Raising a lower bound with dressed operators: 7 electrons in 6 orbitals of the radical [CH2]C(=O)F with its C1–C2 bond stretched to 1.60 Å

The radical C₂H₂FO (SMILES [CH2]C(=O)F, with its heavy atoms numbered from the left), with its C1–C2 bond stretched from 1.41 to 1.60 Å. It lies in the xy plane. Bond lengths in Å: C1–H6 1.07. We keep 7 electrons in 6 localized ROHF/6-31G* orbitals of the doublet, and freeze the other 24. Filled in the mean field: 1 = σ(C1–H6), 2 = p(F), 3 = σ(C1–C2). Half filled: 4 = pz(C1). Empty: 5 = σ*(C1–C2), 6 = σ*(C1–H6).

Let a_p and b_p remove an up and a down electron from orbital p, and E_pq = a_p†a_q + b_p†b_q. Then H = Σ h_pq E_pq + ½ Σ (pq|rs) (E_pq E_rs − δ_qr E_ps) is defined by these rounded integrals, with h_pq = h_qp and (pq|rs) = (qp|rs) = (rs|pq). Any others are set to zero. That can drop small repulsion integrals, apart from their mean field, which we add to h. With that and the rounding, this H is only a model of the active space. Energies are in millihartree.
h11 = −3014, h22 = −2714, h33 = −3277, h44 = −2630, h55 = −2450, h66 = −2075, h12 = −16, h13 = −124, h15 = −76, h16 = −307, h23 = 29, h25 = −17, h26 = 3, h35 = −128, h36 = −1, h56 = −40
(11|11) = 709, (11|22) = 174, (11|33) = 385, (11|44) = 467, (11|55) = 412, (11|66) = 648, (22|22) = 894, (22|33) = 292, (22|44) = 216, (22|55) = 296, (22|66) = 178, (33|33) = 693, (33|44) = 454, (33|55) = 627, (33|66) = 385, (44|44) = 524, (44|55) = 462, (44|66) = 451, (55|55) = 617, (55|66) = 410, (66|66) = 649
(13|13) = 13, (14|14) = 41, (15|15) = 23, (16|16) = 155, (23|23) = 2, (25|25) = 7, (34|34) = 37, (35|35) = 154, (36|36) = 16, (45|45) = 26, (46|46) = 24, (56|56) = 21
(11|12) = −7, (11|13) = 10, (11|15) = −5, (11|16) = 11, (11|23) = 10, (11|25) = 14, (11|26) = 9, (11|35) = 93, (11|36) = 29, (11|56) = 5, (22|12) = 3, (22|13) = −5, (22|15) = 10, (22|16) = 24, (22|23) = −10, (22|25) = −47, (22|26) = −24, (22|35) = −48, (22|36) = −14, (22|56) = 3, (33|12) = 5, (33|13) = 17, (33|15) = 36, (33|16) = 86, (33|23) = 7, (33|25) = 16, (33|26) = 3, (33|35) = −26, (33|36) = −10, (33|56) = 5, (44|13) = 15, (44|15) = 8, (44|16) = 100, (44|23) = 8, (44|25) = 14, (44|26) = 3, (44|35) = 90, (44|56) = −9, (55|12) = 3, (55|13) = 13, (55|15) = 26, (55|16) = 97, (55|23) = 6, (55|25) = 16, (55|35) = −7, (55|36) = −9, (55|56) = −2, (66|12) = −6, (66|13) = 4, (66|15) = −7, (66|16) = −16, (66|23) = 9, (66|25) = 13, (66|26) = 9, (66|35) = 94, (66|36) = 23
(12|15) = 2, (12|16) = 3, (13|15) = 14, (13|16) = 14, (13|23) = 2, (13|35) = 12, (13|36) = 10, (13|56) = 12, (14|34) = 19, (14|45) = 14, (14|46) = 27, (15|16) = 8, (15|35) = −4, (15|36) = 10, (15|56) = 17, (16|23) = 2, (16|25) = 4, (16|26) = −3, (16|35) = 37, (16|36) = −9, (16|56) = −10, (23|35) = 8, (23|36) = 2, (24|34) = 2, (24|45) = 2, (25|26) = 2, (25|35) = 5, (26|35) = 2, (34|45) = 24, (34|46) = 11, (35|36) = 6, (35|56) = −9, (36|56) = 16, (45|46) = 9

E₀ is the lowest energy of this finite-basis H for 7 electrons with total spin 1/2. ⟨H⟩ is linear in the moments γ_pq = ⟨E_pq⟩ and Γ(pq|rs) = ⟨E_pq E_rs⟩ − δ_qr γ_ps, the spin-free one- and two-electron reduced density matrices (RDMs). As H is real, we can take the state to be real, with γ_pq = γ_qp and Γ(pq|rs) = Γ(rs|pq) = Γ(qp|sr). Minimizing ⟨H⟩ over all values of the moments that meet a chosen set of necessary conditions is a semidefinite program, and gives a lower bound (the variational 2-RDM method, or bootstrap).

Our operators are the excitations E_pq, the triplet excitations M_pq = √6 b_p†a_q, the singlet pairs S_pq = b_q a_p + b_p a_q, the triplet pairs T_pq = √6 a_q a_p, the hole pairs S† and T†, and c_p = √2 a_p and c†. The square roots only clear fractions. Averaging a state over all directions of its spin leaves γ and Γ unchanged, so we always do so, for trial states too. Then γ and Γ determine the averages of our operators' products, through ⟨a_p†a_q⟩ = γ_pq/2, ⟨a_p†b_r†b_s a_q⟩ = [2Γ(pq|rs) + Γ(ps|rq)]/6 and ⟨a_p†a_r†a_s a_q⟩ = [Γ(pq|rs) − Γ(ps|rq)]/6, and the same with a and b exchanged.

The N-representability conditions that we impose are:
- Sum rules, two for the number of electrons and one for the total spin: Σ γ_pp = 7, Σ_r Γ(pq|rr) = 6γ_pq and Σ Γ(pq|qp) = −12.
- The square O†O has ⟨O†O⟩ ≥ 0 for every real combination O of the operators in a chosen basis, so that their moment matrix ⟨A†B⟩ is positive semidefinite. It has a block for each type of operator, and the constant 1 counts as type E. Complete blocks give the P (S, T), Q (S†, T†) and G (E, M) conditions.

For a cubic operator O, the three-body terms cancel in the anticommutator {O†, O} = O†O + OO†, which we take as its square. So ⟨{O†, O}⟩ ≥ 0 is one more condition on the same moments (Erdahl). Cubic operators in the basis get blocks of their own, with entries ⟨{A†, B}⟩. The blocks Ec and Ma hold the products E_pq c_r (spin 1/2) and M_pq a_r (spin 3/2), and if complete they give the T2 condition. Sc and Ta hold S_pq c_r (spin 1/2) and T_pq a_r (spin 3/2), and give T1. Not all are independent, as S_pq c_r + S_qr c_p + S_rp c_q = 0.

This H is small enough to diagonalize, so we do that first. To make a trial state, we take the main kets of the exact lowest state, and optimize and round their amplitudes. This trial state, which we don't normalize, gives an upper bound. In its kets, pq creates the singlet pair a_p†b_q† + a_q†b_p†, pp creates a_p†b_p†, and a lone p creates a_p†.
ψ = 500|11 22 33 4⟩ − 45|11 22 55 4⟩ − 43|22 33 66 4⟩ + 19|22 33 46 1⟩ − 17|11 22 34 5⟩ − 8|11 22 35 4⟩ + 8|16 22 33 4⟩ − 8|16 22 35 4⟩ − 5|22 33 55 4⟩ − 4|13 22 66 4⟩ − 4|15 22 36 4⟩ + 4|22 33 45 1⟩ + 4|22 55 66 4⟩ + 3|11 22 46 3⟩ − 3|11 22 66 4⟩ + 3|11 23 55 4⟩ − 3|13 22 55 4⟩ − 3|22 33 56 4⟩ − 2|11 22 56 4⟩ − 2|11 24 33 5⟩ − 2|14 22 33 5⟩ − 2|22 46 55 1⟩ − |11 33 55 4⟩ − |16 25 33 4⟩ + |22 34 66 5⟩
Its energy is U ≈ −12807.080, and its correlation energy, counted from its first ket, is 33. The orbitals hold 1.98, 2.00, 1.98, 1.00, 0.02 and 0.02 electrons. By the gap we mean U minus the lower bound, and by a gain or loss a rise or fall of the lower bound. We also use E₀ to judge our progress and decide when to stop.

We start with every linear and quadratic operator in the basis. The bound is then −12812.36.

The solver's cost grows with the size of the moment matrix, so here we add dressed operators: fixed combinations of up to 6 terms, each of which takes only one row. To find candidates, we take the matrix that each cubic block would have if it were complete, as 1 − θ times its value at the minimizer plus θ times its value in ψ. We search it for small submatrices with a negative eigenvalue, and round the lowest eigenvectors of the most promising. There are three ways to use each: imposing only its own square, adding it to the basis as one operator, so that it can mix with the others in its block, and adding each of its terms separately. Each way includes the one before. At each step we try each candidate as one operator, and keep the one that gains most. Afterwards we compare the three ways for the winner and a random sample of the others. Choices are made before rounding, and ties or very near ties are broken arbitrarily. Gains, losses and computed bounds follow from the rounded gaps, so a very small gain or loss shows as zero. Moments, matrix entries, weights and other diagnostics are each rounded from unrounded values, so they can disagree in the last digits, or show as zero when small. Numbers are computed in floating point unless they are called proved. Proved bounds are rounded outwards, and the windows between them come from the printed numbers, as do percentages. By the minimizer we mean the optimal moments, taken near their analytic centre if they aren't unique.

The dual solution is a certificate: it writes ⟨H⟩ as the bound plus nonnegative terms, such as weighted squares. A term's slack is its value in ψ, so the slacks add up to the gap and show where the bound, or ψ, falls short. In a tight certificate, an operator's square can therefore have a large weight only if the operator nearly annihilates ψ. A certificate's split into squares isn't unique, so squares that we quote in different places can come from different splits. If a square averages to −v at the minimizer, forcing it up to zero should raise the bound by about kv²/2, where k is its stiffness. A new operator often gains more than that, since it allows other squares too. One extra solve gives the stiffness of every square: 1/k = gᵀ(∇²Φ)⁻¹g, where g is the gradient of that average with respect to the independent moments, and Φ = −μ Σ log det is the interior-point solver's barrier, summed over the blocks and scalar inequalities, at the central path's point with μ = gap/200.

Step 1. The gap is 5.28. We try 20 candidates, and show 5.
Terms with most slack, taking at most one from each block: the square of M16 + 0.97 M35 + 0.38 M15 + 0.29 M36 + … with weight 72 has 0.7; the square of E45 + 0.93 E46 + 0.67 E14 + 0.53 E34 + … with weight 20 has 0.6; the square of S34† + 0.98 S14† + 0.14 S45† + 0.14 S24† + … with weight 23 has 0.5.
The minimizer has Γ(14|45) = −0.06 (−0.02 in ψ; coefficient 28 in ⟨H⟩, counting every term with this moment) and Γ(34|45) = −0.081 (−0.056 in ψ; coefficient 48 in ⟨H⟩). For A = S34c5, B = S45c3, C = S14c3 and D = S55c4,
⟨{A†, A}⟩ = 4 − 2γ33 − 2γ44 − 2γ55 + 2Γ(33|44) + Γ(33|55) + 2Γ(34|43) + Γ(44|55) = −0.003
⟨{A†, B}⟩ = −2 + γ33 + γ44 + γ55 − Γ(33|44) − Γ(34|43) + Γ(35|53) − Γ(44|55) − Γ(45|54) = 0.001, ⟨{B†, B}⟩ = 4 − 2γ33 − 2γ44 − 2γ55 + Γ(33|44) + Γ(33|55) + 2Γ(44|55) + 2Γ(45|54) = 0.001
⟨{A†, C}⟩ = γ15 + Γ(13|35) − Γ(14|45) − Γ(15|44) = 0.06, ⟨{B†, C}⟩ = −2γ15 + 2Γ(14|45) + Γ(15|33) + 2Γ(15|44) = −0.13, ⟨{C†, C}⟩ = 4 − 2γ11 − 2γ33 − 2γ44 + Γ(11|33) + 2Γ(11|44) + 2Γ(14|41) + Γ(33|44) = 1.97
⟨{A†, D}⟩ = 2γ35 − 2Γ(34|45) − 2Γ(35|44) − 2Γ(35|55) = 0.16, ⟨{B†, D}⟩ = 2γ35 + 2Γ(34|45) − 2Γ(35|55) = −0.16, ⟨{C†, D}⟩ = −2Γ(15|35) = −0.02, ⟨{D†, D}⟩ = 8 − 4γ44 − 8γ55 + 4Γ(44|55) + 4Γ(55|55) = 4.00
So O = A − B − 0.1C − 0.1D has ⟨{O†, O}⟩ = −0.047, against 0.028 in ψ.
θ | O | ⟨{O†, O}⟩ | in ψ | k | kv²/2 | gain from its square | as one operator | as separate terms
0 | S34c5 − 0.9 S45c3 − 0.1 S14c3 + 0.1 S46c5 − 0.1 S55c4 + 0.06 S33c4 | −0.058 | 0.044 | 540 | 0.91 | 0.62 | 0.62 | 0.98
0 | S34c5 − S45c3 − 0.1 S14c3 − 0.1 S55c4 | −0.047 | 0.028 | 490 | 0.54 | 0.46 | 0.46 | 0.54
0.7 | S34c5 − S45c3 − 0.05 S14c3 + 0.05 S33c4 − 0.05 S55c4 | −0.059 | 0.0035 | 570 | 1.0 | 0.74 | 0.74 | 0.80
0.7 | S34c5 − 0.7 S45c3 + 0.05 S33c4 − 0.05 S55c4 | −0.035 | 0.0041 | 920 | 0.56 | 0.48 | 0.48 | 0.49
0 | S34c5 − S45c3 − 0.1 S14c3 + 0.1 S33c4 − 0.1 S55c4 | −0.055 | 0.038 | 380 | 0.57 | 0.44 | 0.44 | 0.80
We keep S34c5 − S45c3 − 0.05 S14c3 + 0.05 S33c4 − 0.05 S55c4. To see why S34c5 and S33c4 go together, note that S34c5|11 22 34 5⟩ = S33c4|11 22 33 4⟩ and S34c5|11 22 35 4⟩ = −0.5 S33c4|11 22 33 4⟩. In ψ, |11 22 34 5⟩, |11 22 35 4⟩ and |11 22 33 4⟩ have amplitudes −17, −8 and 500, so they cancel in S34c5 + 0.026 S33c4. Its square averages to 0.0039 in ψ, against 0.0071 for S34c5 alone.

Step 2. The gap is 4.54. We try 14 candidates, and show 4.
The off-diagonal moments that lower the minimizer's energy most, relative to ψ, are Γ(16|16) = −0.191 (−0.170 in ψ; coefficient 155 in ⟨H⟩), Γ(35|35) = −0.187 (−0.178 in ψ; coefficient 154 in ⟨H⟩), Γ(16|35) = −0.065 (−0.047 in ψ; coefficient 74 in ⟨H⟩) and Γ(34|46) = −0.05 (−0.01 in ψ; coefficient 22 in ⟨H⟩).
The minimizer has Γ(45|54) = 0.000 (−0.008 in ψ; coefficient 26 in ⟨H⟩) and γ55 = 0.0209 (0.0194 in ψ). For A = T34a5, B = T14a5 and C = T34a6,
⟨{A†, A}⟩ = 6 − 3γ33 − 3γ44 − 3γ55 + Γ(33|44) + Γ(33|55) − Γ(34|43) − Γ(35|53) + Γ(44|55) − Γ(45|54) = −0.008
⟨{A†, B}⟩ = −3γ13 + Γ(13|44) + Γ(13|55) − Γ(14|43) − Γ(15|53) = −0.005, ⟨{B†, B}⟩ = 6 − 3γ11 − 3γ44 − 3γ55 + Γ(11|44) + Γ(11|55) − Γ(14|41) − Γ(15|51) + Γ(44|55) − Γ(45|54) = 0.04
⟨{A†, C}⟩ = −3γ56 + Γ(33|56) − Γ(35|63) + Γ(44|56) − Γ(45|64) = −0.004, ⟨{B†, C}⟩ = Γ(13|56) − Γ(16|53) = −0.02, ⟨{C†, C}⟩ = 6 − 3γ33 − 3γ44 − 3γ66 + Γ(33|44) + Γ(33|66) − Γ(34|43) − Γ(36|63) + Γ(44|66) − Γ(46|64) = 0.05
So O = A + 0.2B + 0.1C has ⟨{O†, O}⟩ = −0.010, against 0.0033 in ψ.
θ | O | ⟨{O†, O}⟩ | in ψ | k | kv²/2 | gain from its square | as one operator | as separate terms
0 | E41c6 − E46c1 − 0.1 E41c1 − 0.1 E43c1 + 0.1 E45c6 + 0.1 E46c6 | −0.070 | 0.028 | 730 | 1.8 | 1.15 | 1.15 | 1.56
0 | M54a5 + 0.2 M64a5 | −0.023 | 0.0068 | 610 | 0.16 | 0.08 | 0.08 | 0.08
0.7 | S14c6 − S46c1 − 0.06 S66c4 + 0.05 S11c4 − 0.04 S34c1 | −0.061 | 0.0043 | 730 | 1.4 | 1.04 | 1.04 | 1.24
0 | T34a5 + 0.2 T14a5 + 0.1 T34a6 | −0.010 | 0.0033 | 9200 | 0.46 | 0.46 | 0.46 | 0.70
We keep E41c6 − E46c1 − 0.1 E41c1 − 0.1 E43c1 + 0.1 E45c6 + 0.1 E46c6. Note that E46c1|22 33 46 1⟩ = −2 E41c1|11 22 33 4⟩ and E46c1|16 22 33 4⟩ = E41c1|11 22 33 4⟩. In ψ, |22 33 46 1⟩, |16 22 33 4⟩ and |11 22 33 4⟩ have amplitudes 19, 8 and 500, so they cancel in E46c1 + 0.06 E41c1. Its square averages to 0.0048 in ψ, against 0.0090 for E46c1 alone.

Step 3. The gap is 3.39. We try 13 candidates, and show 5.
Slack in each block or other part of the certificate, leaving out any that rounds to zero: E 1.26, M 0.76, S 0.21, S† 0.38, T 0.02, T† 0.03, Ec 0.64, Sc 0.09.
Off the diagonal, the energy is lowered most by Γ(16|16) = −0.180 (−0.170 in ψ; coefficient 155 in ⟨H⟩), Γ(35|35) = −0.187 (−0.178 in ψ; coefficient 154 in ⟨H⟩), Γ(16|35) = −0.061 (−0.047 in ψ; coefficient 74 in ⟨H⟩) and Γ(34|45) = −0.076 (−0.056 in ψ; coefficient 48 in ⟨H⟩).
The minimizer has Γ(14|41) = −0.994 (−0.989 in ψ; coefficient 41 in ⟨H⟩) and Γ(14|46) = −0.073 (−0.059 in ψ; coefficient 54 in ⟨H⟩). For A = E41c6, B = E41c1 and C = E46c6,
⟨{A†, A}⟩ = 2γ44 + Γ(11|66) + 2Γ(14|41) − Γ(44|66) = −0.005
⟨{A†, B}⟩ = Γ(11|16) − Γ(14|46) − Γ(16|44) = 0.072, ⟨{B†, B}⟩ = γ44 + Γ(11|11) − Γ(11|44) = 1.00
⟨{A†, C}⟩ = Γ(14|46) + Γ(16|66) = −0.07, ⟨{B†, C}⟩ = Γ(16|16) = −0.18, ⟨{C†, C}⟩ = γ44 − Γ(44|66) + Γ(66|66) = 1.00
So O = A − 0.1B + 0.06C has ⟨{O†, O}⟩ = −0.012, against 0.0046 in ψ.
θ | O | ⟨{O†, O}⟩ | in ψ | k | kv²/2 | gain from its square | as one operator | as separate terms
0 | E41c6 − 0.1 E41c1 + 0.06 E46c6 | −0.012 | 0.0046 | 1000 | 0.07 | 0.05 | 0.16 | 0.17
0.7 | E41c6 − 0.6 E46c1 − 0.2 E45c1 − 0.1 E41c1 + 0.1 E46c6 − 0.03 E43c1 | −0.032 | 0.0041 | 580 | 0.30 | 0.16 | 0.35 | 0.50
0.7 | M54a5 − 0.2 M33a4 − 0.02 M34a5 + 0.02 M53a4 | −0.020 | 0.0023 | 460 | 0.09 | 0.04 | 0.04 | 0.29
0 | S14c6 + 0.03 S11c4 − 0.03 S66c4 | −0.015 | 0.0021 | 1100 | 0.12 | 0.06 | 0.08 | 0.08
0 | S14c6 − 0.5 S46c1 + 0.05 S11c4 − 0.05 S66c4 | −0.023 | 0.0036 | 840 | 0.22 | 0.13 | 0.14 | 0.23
We keep E41c6 − 0.6 E46c1 − 0.2 E45c1 − 0.1 E41c1 + 0.1 E46c6 − 0.03 E43c1. Note that E41c6|22 33 46 1⟩ = E41c1|11 22 33 4⟩ and E41c6|16 22 33 4⟩ = E41c1|11 22 33 4⟩. In ψ, |22 33 46 1⟩, |16 22 33 4⟩ and |11 22 33 4⟩ have amplitudes 19, 8 and 500, so they cancel in E41c6 − 0.054 E41c1. Its square averages to 0.0043 in ψ, against 0.0076 for E41c6 alone.

Step 4. The gap is 3.04. We try 14 candidates, and show 6.
Terms with most slack: the square of E66 + E11 + 0.81 E56 − 0.81 + … with weight 56 has 0.6; the square of M66 − 0.92 M33 − 0.9 M55 + 0.88 M11 + … with weight 13 has 0.5.
The minimizer has Γ(45|54) = −0.015 (−0.008 in ψ; coefficient 26 in ⟨H⟩). For A = E45c3, B = E45c5 and C = E41c3,
⟨{A†, A}⟩ = 2γ44 − Γ(33|44) + Γ(33|55) + 2Γ(45|54) = −0.004
⟨{A†, B}⟩ = −Γ(34|45) − Γ(35|44) + Γ(35|55) = 0.064, ⟨{B†, B}⟩ = γ44 − Γ(44|55) + Γ(55|55) = 1.00
⟨{A†, C}⟩ = 2Γ(14|45) + Γ(15|33) = −0.09, ⟨{B†, C}⟩ = Γ(15|35) = 0.01, ⟨{C†, C}⟩ = 2γ44 + Γ(11|33) + 2Γ(14|41) − Γ(33|44) = 1.99
So O = A − 0.1B + 0.04C has ⟨{O†, O}⟩ = −0.011, against 0.0063 in ψ.
θ | O | ⟨{O†, O}⟩ | in ψ | k | kv²/2 | gain from its square | as one operator | as separate terms
0 | E45c3 − 0.2 E41c5 − 0.1 E45c5 + 0.05 E43c3 + 0.04 E41c3 − 0.03 E46c5 | −0.017 | 0.0066 | 670 | 0.10 | 0.06 | 0.08 | 0.19
0 | E45c3 − 0.1 E45c5 + 0.04 E41c3 | −0.011 | 0.0063 | 840 | 0.05 | 0.03 | 0.04 | 0.08
0.7 | E45c3 − 0.1 E41c5 + 0.05 E43c3 − 0.05 E45c5 + 0.03 E41c3 | −0.015 | 0.0021 | 740 | 0.08 | 0.06 | 0.06 | 0.10
0.7 | E46c1 + 0.06 E41c1 − 0.06 E46c6 | −0.011 | 0.0018 | 1400 | 0.08 | 0.07 | 0.13 | 0.14
0.7 | S46c1 − 0.4 S16c4 − 0.03 S11c4 + 0.03 S66c4 | −0.020 | 0.0035 | 570 | 0.11 | 0.09 | 0.09 | 0.16
0.7 | T14a6 + 0.8 T34a5 − 0.1 T34a6 | −0.012 | 0.0019 | 3900 | 0.28 | 0.30 | 0.30 | 0.54
We keep T14a6 + 0.8 T34a5 − 0.1 T34a6. Since T34a6 takes an electron from the nearly empty σ*(C1–H6), and its adjoint puts an electron into the nearly full σ(C1–C2), both nearly annihilate ψ, and its square averages to only 0.049 there.

Step 5. The gap is 2.735. We try 17 candidates, and show 4.
The minimizer has Γ(46|64) = −0.013 (−0.006 in ψ; coefficient 24 in ⟨H⟩) and Γ(14|41) = −0.982 (−0.989 in ψ; coefficient 41 in ⟨H⟩). For A = S46c1, B = S16c4 and C = S45c1,
⟨{A†, A}⟩ = 4 − 2γ11 − 2γ44 − 2γ66 + Γ(11|44) + Γ(11|66) + 2Γ(44|66) + 2Γ(46|64) = −0.004
⟨{A†, B}⟩ = −2 + γ11 + γ44 + γ66 − Γ(11|66) + Γ(14|41) − Γ(16|61) − Γ(44|66) − Γ(46|64) = 0.009, ⟨{B†, B}⟩ = 4 − 2γ11 − 2γ44 − 2γ66 + Γ(11|44) + 2Γ(11|66) + 2Γ(16|61) + Γ(44|66) = 0.002
⟨{A†, C}⟩ = −2γ56 + Γ(11|56) + 2Γ(44|56) + 2Γ(45|64) = 0.013, ⟨{B†, C}⟩ = γ56 − Γ(11|56) − Γ(15|61) − Γ(44|56) − Γ(45|64) = −0.007, ⟨{C†, C}⟩ = 4 − 2γ11 − 2γ44 − 2γ55 + Γ(11|44) + Γ(11|55) + 2Γ(44|55) + 2Γ(45|54) = 0.04
So O = A − 0.7B − 0.3C has ⟨{O†, O}⟩ = −0.023, against 0.016 in ψ.
θ | O | ⟨{O†, O}⟩ | in ψ | k | kv²/2 | gain from its square | as one operator | as separate terms
0 | S46c1 − 0.7 S16c4 − 0.3 S45c1 | −0.023 | 0.016 | 530 | 0.14 | 0.090 | 0.176 | 0.229
0 | T34a5 − 0.2 T14a5 | −0.0046 | 0.0037 | 7300 | 0.077 | 0.082 | 0.126 | 0.250
0.7 | T34a5 − 0.7 T14a6 + 0.1 T24a5 + 0.1 T34a6 − 0.01 T13a4 − 0.01 T45a6 | −0.010 | 0.0029 | 5300 | 0.27 | 0.302 | 0.306 | 0.346
0.7 | T34a5 − 0.6 T14a6 + 0.1 T24a5 − 0.01 T45a6 | −0.0069 | 0.0022 | 7800 | 0.19 | 0.211 | 0.221 | 0.274
We keep T34a5 − 0.7 T14a6 + 0.1 T24a5 + 0.1 T34a6 − 0.01 T13a4 − 0.01 T45a6. Since T24a5 takes an electron from the nearly empty σ*(C1–C2), and its adjoint puts an electron into the nearly full p(F), both nearly annihilate ψ, and its square averages to only 0.027 there.

Step 6. The gap is 2.429. We try 14 candidates, and show 5.
Slack by part: E 0.92, M 0.22, S 0.16, S† 0.39, T 0.05, T† 0.03, Ec 0.27, Sc 0.13, Ta 0.26.
Off the diagonal, the energy is lowered most by Γ(35|35) = −0.188 (−0.178 in ψ; coefficient 154 in ⟨H⟩), Γ(16|16) = −0.177 (−0.170 in ψ; coefficient 155 in ⟨H⟩), Γ(22|36) = 0.021 (−0.012 in ψ; coefficient −28 in ⟨H⟩) and Γ(16|35) = −0.058 (−0.047 in ψ; coefficient 74 in ⟨H⟩).
The minimizer has Γ(46|64) = −0.013 (−0.006 in ψ; coefficient 24 in ⟨H⟩). For A = S46c1 and B = S66c4,
⟨{A†, A}⟩ = 4 − 2γ11 − 2γ44 − 2γ66 + Γ(11|44) + Γ(11|66) + 2Γ(44|66) + 2Γ(46|64) = −0.006
⟨{A†, B}⟩ = 2γ16 + 2Γ(14|46) − 2Γ(16|66) = −0.12, ⟨{B†, B}⟩ = 8 − 4γ44 − 8γ66 + 4Γ(44|66) + 4Γ(66|66) = 4.00
So O = A + 0.03B has ⟨{O†, O}⟩ = −0.010, against 0.0048 in ψ.
θ | O | ⟨{O†, O}⟩ | in ψ | k | kv²/2 | gain from its square | as one operator | as separate terms
0 | E46c1 − 0.1 E46c6 | −0.0077 | 0.0060 | 2800 | 0.083 | 0.060 | 0.152 | 0.160
0.7 | E64c6 + 0.5 E66c4 + 0.04 E14c6 + 0.04 E61c4 + 0.04 E64c1 | −0.014 | 0.0018 | 3100 | 0.30 | 0.129 | 0.130 | 0.131
0.7 | S46c1 − 0.03 S11c4 + 0.03 S66c4 | −0.012 | 0.0018 | 3200 | 0.23 | 0.113 | 0.130 | 0.130
0 | S46c1 + 0.03 S66c4 | −0.010 | 0.0048 | 3000 | 0.15 | 0.085 | 0.089 | 0.089
0 | T14a6 − 0.1 T34a6 + 0.02 T13a4 + 0.01 T45a6 | −0.00058 | 0.0026 | 86000 | 0.014 | 0.017 | 0.036 | 0.040
We keep E46c1 − 0.1 E46c6.

Step 7. The gap is 2.277. We try 18 candidates, and show 5.
The minimizer has Γ(45|64) = 0.010 (0.000 in ψ; coefficient 18 in ⟨H⟩). For A = M54a5, B = M64a6, C = M54a6 and D = M64a5,
⟨{A†, A}⟩ = 3γ55 − Γ(44|55) − 2Γ(45|54) − 3Γ(55|55) = −0.002
⟨{A†, B}⟩ = −Γ(55|66) − 2Γ(56|65) = 0.000, ⟨{B†, B}⟩ = 3γ66 − Γ(44|66) − 2Γ(46|64) − 3Γ(66|66) = −0.003
⟨{A†, C}⟩ = Γ(44|56) − Γ(45|64) − 3Γ(55|56) = −0.010, ⟨{B†, C}⟩ = 3γ56 − 2Γ(44|56) − Γ(45|64) − 3Γ(56|66) = −0.015, ⟨{C†, C}⟩ = 3γ55 − 2Γ(44|55) + Γ(44|66) − Γ(45|54) − Γ(46|64) − 2Γ(55|66) − Γ(56|65) = 0.042
⟨{A†, D}⟩ = 3γ56 − 2Γ(44|56) − Γ(45|64) − 3Γ(55|56) = −0.016, ⟨{B†, D}⟩ = Γ(44|56) − Γ(45|64) − 3Γ(56|66) = −0.009, ⟨{C†, D}⟩ = −3Γ(56|56) = −0.017, ⟨{D†, D}⟩ = 3γ66 + Γ(44|55) − 2Γ(44|66) − Γ(45|54) − Γ(46|64) − 2Γ(55|66) − Γ(56|65) = 0.05
So O = A + 0.9B + 0.6C + 0.5D has ⟨{O†, O}⟩ = −0.039, against 0.030 in ψ.
θ | O | ⟨{O†, O}⟩ | in ψ | k | kv²/2 | gain from its square | as one operator | as separate terms
0 | M54a5 + 0.9 M64a6 + 0.6 M54a6 + 0.5 M64a5 | −0.039 | 0.030 | 70 | 0.053 | 0.058 | 0.058 | 0.089
0.7 | M54a5 + 0.9 M64a6 + 0.2 M54a6 + 0.2 M64a5 + 0.02 M53a4 | −0.024 | 0.0072 | 250 | 0.072 | 0.060 | 0.060 | 0.092
0 | S34c5 − 0.6 S45c3 + 0.5 S46c3 + 0.1 S46c5 − 0.04 S55c4 + 0.03 S33c4 | −0.020 | 0.026 | 260 | 0.052 | 0.050 | 0.165 | 0.186
0 | S11c6 + 0.03 S55c6 | −0.0041 | 0.0041 | 6000 | 0.050 | 0.038 | 0.038 | 0.044
0.7 | T14a6 + 0.8 T34a5 + 0.1 T14a5 + 0.08 T34a6 + 0.06 T24a5 | −0.0051 | 0.0020 | 5400 | 0.070 | 0.067 | 0.087 | 0.136
We keep S34c5 − 0.6 S45c3 + 0.5 S46c3 + 0.1 S46c5 − 0.04 S55c4 + 0.03 S33c4.

Step 8. The gap is 2.112. We try 11 candidates, and show 6.
Terms with most slack: the square of E33 + 0.96 E55 + 0.8 E22 − 3.62 + … with weight 134 has 0.5; the square of E41c6 − 0.95 E46c1 − 0.13 E45c1 + 0.12 E46c6 + … with weight 44 has 0.23.
The minimizer has Γ(14|45) = −0.040 (−0.016 in ψ; coefficient 28 in ⟨H⟩) and Γ(14|43) = −0.004 (0.000 in ψ; coefficient 38 in ⟨H⟩). For A = S14c6, B = S34c6, C = S45c6 and D = S66c4,
⟨{A†, A}⟩ = 4 − 2γ11 − 2γ44 − 2γ66 + 2Γ(11|44) + Γ(11|66) + 2Γ(14|41) + Γ(44|66) = 0.0057
⟨{A†, B}⟩ = −2γ13 + 2Γ(13|44) + Γ(13|66) + 2Γ(14|43) = −0.0058, ⟨{B†, B}⟩ = 4 − 2γ33 − 2γ44 − 2γ66 + 2Γ(33|44) + Γ(33|66) + 2Γ(34|43) + Γ(44|66) = 0.038
⟨{A†, C}⟩ = −2γ15 + 2Γ(14|45) + 2Γ(15|44) + Γ(15|66) = −0.079, ⟨{B†, C}⟩ = −2γ35 + 2Γ(34|45) + 2Γ(35|44) + Γ(35|66) = −0.115, ⟨{C†, C}⟩ = 4 − 2γ44 − 2γ55 − 2γ66 + 2Γ(44|55) + Γ(44|66) + 2Γ(45|54) + Γ(55|66) = 1.97
⟨{A†, D}⟩ = 2γ16 − 2Γ(14|46) − 2Γ(16|44) − 2Γ(16|66) = 0.100, ⟨{B†, D}⟩ = 2γ36 − 2Γ(34|46) − 2Γ(36|44) − 2Γ(36|66) = 0.04, ⟨{C†, D}⟩ = 2γ56 − 2Γ(44|56) − 2Γ(45|64) − 2Γ(56|66) = 0.00, ⟨{D†, D}⟩ = 8 − 4γ44 − 8γ66 + 4Γ(44|66) + 4Γ(66|66) = 4.00
So O = A + 0.3B + 0.06C − 0.03D has ⟨{O†, O}⟩ = −0.0040, against 0.0081 in ψ.
θ | O | ⟨{O†, O}⟩ | in ψ | k | kv²/2 | gain from its square | as one operator | as separate terms
0 | E15c3 + 0.02 E51c3 | −0.0059 | 0.0028 | 5700 | 0.10 | 0.093 | 0.093 | 0.095
0 | M33a4 + 0.4 M11a4 + 0.4 M64a6 − 0.2 M13a4 − 0.2 M31a4 | −0.0077 | 0.0067 | 230 | 0.007 | 0.004 | 0.004 | 0.022
0 | S44c3 + 0.3 S15c3 + 0.2 S56c3 | −0.0084 | 0.00038 | 330 | 0.012 | 0.013 | 0.013 | 0.024
0.7 | S44c3 + 0.2 S44c1 | −0.0072 | 0 | 300 | 0.008 | 0.009 | 0.009 | 0.009
0 | S14c6 + 0.3 S34c6 + 0.06 S45c6 + 0.02 S11c4 − 0.02 S66c4 | −0.0057 | 0.0060 | 2900 | 0.047 | 0.033 | 0.033 | 0.085
0 | S14c6 + 0.3 S34c6 + 0.06 S45c6 − 0.03 S66c4 | −0.0040 | 0.0081 | 2800 | 0.022 | 0.019 | 0.019 | 0.043
We keep E15c3 + 0.02 E51c3.

Step 9. The gap is 2.019. We try 14 candidates, and show 5.
The minimizer has Γ(45|54) = −0.013 (−0.008 in ψ; coefficient 26 in ⟨H⟩) and γ55 = 0.0224 (0.0194 in ψ). For A = S45c3, B = S35c4 and C = S14c3,
⟨{A†, A}⟩ = 4 − 2γ33 − 2γ44 − 2γ55 + Γ(33|44) + Γ(33|55) + 2Γ(44|55) + 2Γ(45|54) = 0.001
⟨{A†, B}⟩ = −2 + γ33 + γ44 + γ55 − Γ(33|55) + Γ(34|43) − Γ(35|53) − Γ(44|55) − Γ(45|54) = 0.006, ⟨{B†, B}⟩ = 4 − 2γ33 − 2γ44 − 2γ55 + Γ(33|44) + 2Γ(33|55) + 2Γ(35|53) + Γ(44|55) = 0.004
⟨{A†, C}⟩ = −2γ15 + 2Γ(14|45) + Γ(15|33) + 2Γ(15|44) = −0.08, ⟨{B†, C}⟩ = γ15 − Γ(13|35) − Γ(14|45) − Γ(15|33) − Γ(15|44) = 0.04, ⟨{C†, C}⟩ = 4 − 2γ11 − 2γ33 − 2γ44 + Γ(11|33) + 2Γ(11|44) + 2Γ(14|41) + Γ(33|44) = 1.97
So O = A − 0.7B + 0.06C has ⟨{O†, O}⟩ = −0.011, against 0.012 in ψ.
θ | O | ⟨{O†, O}⟩ | in ψ | k | kv²/2 | gain from its square | as one operator | as separate terms
0.7 | E45c3 + 0.05 E43c3 − 0.05 E45c5 + 0.03 E41c3 | −0.0078 | 0.0016 | 390 | 0.012 | 0.006 | 0.021 | 0.063
0 | S14c6 + 0.3 S34c6 + 0.06 S45c6 − 0.03 S66c4 | −0.0059 | 0.0081 | 3100 | 0.054 | 0.045 | 0.046 | 0.065
0 | S45c3 − 0.7 S35c4 + 0.06 S14c3 | −0.011 | 0.012 | 69 | 0.004 | 0.002 | 0.008 | 0.017
0 | S14c6 + 0.3 S34c6 + 0.05 S45c6 + 0.02 S11c4 − 0.02 S66c4 | −0.0075 | 0.0052 | 3300 | 0.093 | 0.065 | 0.065 | 0.108
0 | T34a5 − 0.1 T14a5 + 0.1 T24a5 − 0.01 T13a4 | −0.00090 | 0.0019 | 75000 | 0.030 | 0.042 | 0.050 | 0.066
We keep S14c6 + 0.3 S34c6 + 0.05 S45c6 + 0.02 S11c4 − 0.02 S66c4. Note that S14c6|22 33 46 1⟩ = −0.5 S11c4|11 22 33 4⟩ and S14c6|16 22 33 4⟩ = −0.5 S11c4|11 22 33 4⟩. In ψ, |22 33 46 1⟩, |16 22 33 4⟩ and |11 22 33 4⟩ have amplitudes 19, 8 and 500, so they cancel in S14c6 + 0.027 S11c4. Its square averages to 0.0043 in ψ, against 0.0076 for S14c6 alone.

Step 10. The gap is 1.954. We try 14 candidates, and show 6.
The minimizer has γ55 = 0.0226 (0.0194 in ψ). For A = S34c5, B = S35c4, C = S33c4 and D = S55c4,
⟨{A†, A}⟩ = 4 − 2γ33 − 2γ44 − 2γ55 + 2Γ(33|44) + Γ(33|55) + 2Γ(34|43) + Γ(44|55) = 0.0023
⟨{A†, B}⟩ = −2 + γ33 + γ44 + γ55 − Γ(33|44) − Γ(33|55) − Γ(34|43) − Γ(35|53) + Γ(45|54) = 0.0051, ⟨{B†, B}⟩ = 4 − 2γ33 − 2γ44 − 2γ55 + Γ(33|44) + 2Γ(33|55) + 2Γ(35|53) + Γ(44|55) = 0.004
⟨{A†, C}⟩ = 2γ35 − 2Γ(33|35) + 2Γ(34|45) = −0.13, ⟨{B†, C}⟩ = −4γ35 + 4Γ(33|35) + 2Γ(35|44) = 0.01, ⟨{C†, C}⟩ = 8 − 8γ33 − 4γ44 + 4Γ(33|33) + 4Γ(33|44) = 3.99
⟨{A†, D}⟩ = 2γ35 − 2Γ(34|45) − 2Γ(35|44) − 2Γ(35|55) = 0.13, ⟨{B†, D}⟩ = −4γ35 + 2Γ(35|44) + 4Γ(35|55) = −0.01, ⟨{C†, D}⟩ = 4Γ(35|35) = −0.75, ⟨{D†, D}⟩ = 8 − 4γ44 − 8γ55 + 4Γ(44|55) + 4Γ(55|55) = 3.98
So O = A − 0.5B + 0.03C − 0.03D has ⟨{O†, O}⟩ = −0.0095, against 0.0040 in ψ.
θ | O | ⟨{O†, O}⟩ | in ψ | k | kv²/2 | gain from its square | as one operator | as separate terms
0.7 | E43c5 − 0.05 E43c3 + 0.05 E45c5 − 0.01 E41c3 | −0.0053 | 0.0014 | 350 | 0.005 | 0.003 | 0.014 | 0.040
0 | M54a5 − 0.2 M33a4 − 0.02 M34a5 + 0.02 M53a4 | −0.0070 | 0.0023 | 330 | 0.008 | 0.005 | 0.005 | 0.067
0.7 | M54a5 − 0.2 M33a4 + 0.2 M64a6 + 0.1 M11a4 − 0.02 M34a5 + 0.02 M53a4 | −0.0068 | 0.0017 | 340 | 0.008 | 0.005 | 0.005 | 0.107
0 | S11c6 + 0.02 S55c6 | −0.0032 | 0.0017 | 5200 | 0.027 | 0.025 | 0.025 | 0.026
0 | S34c5 − 0.5 S35c4 + 0.03 S33c4 − 0.03 S55c4 | −0.0095 | 0.0040 | 87 | 0.004 | 0.002 | 0.006 | 0.019
0 | T14a6 − 0.1 T14a5 − 0.1 T34a6 + 0.02 T45a6 + 0.01 T13a4 | −0.0016 | 0.0026 | 25000 | 0.032 | 0.026 | 0.060 | 0.081
We keep T14a6 − 0.1 T14a5 − 0.1 T34a6 + 0.02 T45a6 + 0.01 T13a4.

Step 11. The gap is 1.894. We try 8 candidates, and show 5.
θ | O | ⟨{O†, O}⟩ | in ψ | k | kv²/2 | gain from its square | as one operator | as separate terms
0 | E56c1 − 0.8 E51c6 + 0.3 E31c1 − 0.04 E15c6 − 0.02 E16c5 | −0.0081 | 0.0095 | 530 | 0.017 | 0.018 | 0.019 | 0.022
0 | E65c6 + 0.4 E66c5 + 0.3 E13c6 − 0.3 E31c6 | −0.0031 | 0.0040 | 4500 | 0.022 | 0.020 | 0.041 | 0.041
0 | M64a6 + 0.5 M33a4 − 0.3 M11a4 + 0.02 M61a4 | −0.0048 | 0.0043 | 2100 | 0.024 | 0.018 | 0.018 | 0.030
0 | S11c6 + 0.02 S55c6 | −0.0044 | 0.0017 | 5100 | 0.049 | 0.037 | 0.037 | 0.039
0 | S44c5 − 0.8 S44c6 | −0.014 | 0 | 250 | 0.025 | 0.027 | 0.027 | 0.031
We keep E65c6 + 0.4 E66c5 + 0.3 E13c6 − 0.3 E31c6.

Step 12. The gap is 1.853. We try 7 candidates, and show 4.
θ | O | ⟨{O†, O}⟩ | in ψ | k | kv²/2 | gain from its square | as one operator | as separate terms
0 | M51a6 + 0.7 M61a6 + 0.4 M51a5 + 0.4 M63a6 + 0.3 M61a5 − 0.05 M44a6 | −0.0084 | 0.013 | 480 | 0.017 | 0.015 | 0.015 | 0.017
0 | M51a6 + 0.4 M63a6 + 0.3 M61a5 − 0.03 M44a6 | −0.0028 | 0.0086 | 1400 | 0.005 | 0.006 | 0.006 | 0.007
0.7 | M64a6 + 0.4 M33a4 + 0.3 M54a5 − 0.25 M11a4 − 0.02 M14a6 + 0.02 M61a4 | −0.0055 | 0.0020 | 2900 | 0.044 | 0.036 | 0.036 | 0.068
0 | S44c5 − 0.7 S44c6 | −0.014 | 0 | 270 | 0.026 | 0.028 | 0.028 | 0.032
We keep M64a6 + 0.4 M33a4 + 0.3 M54a5 − 0.25 M11a4 − 0.02 M14a6 + 0.02 M61a4.

With 12 dressed operators, the bound is −12808.897 and the gap is 1.817. We stop here to keep the program small. The operators' squares alone would leave a gap of 2.531, and their separate terms (38 operators) would leave 1.642.
For comparison, a greedy search with up to 12 plain operators, which also adds many operators at once and prunes them, picks these, with the gap after each: E41c1, E41c3, E41c5, E41c6, E43c1, E43c3, E43c5, E45c3, E45c5, E46c1 and E46c6 → 2.789; T34a5 → 2.597.

Completing every cubic block would leave a gap of 0.268.

The sum-of-squares certificate for the conditions that we chose, rounded to rational numbers and verified in exact arithmetic, proves E₀ ≥ −12808.897. These are some of its main squares:
weight | operator | slack
412 | E16 − 0.17 E66 − 0.15 E11 + 0.51 + … | 0.07
338 | E35 − 0.25 E22 − 0.23 E23 + 0.78 + … | 0.08
227 | E33 + 0.97 E55 + 0.7 E22 − 3.98 + … | 0.34
94 | M35 + 0.23 M16 + 0.16 M15 + 0.13 M36 + … | 0.05
75 | M16 + 0.18 M36 + 0.16 M15 − 0.09 M61 + … | 0.04
62 | S66 + 0.24 S55 − 0.18 S56 + 0.15 S35 + … | 0.03
The sum E11 + E66 counts the electrons in σ(C1–H6) and σ*(C1–H6) together, and that number fluctuates much less than its parts: its variance is 0.0011 in ψ, against 0.033 for E66 alone.

With the trial state, we have proved −12808.897 ≤ E₀ ≤ −12807.080, a window of 1.817, or 5.5% of ψ's correlation energy. Our earlier diagonalization gave E₀ ≈ −12807.206, so the lower bound is off by 1.691 and the upper by 0.126.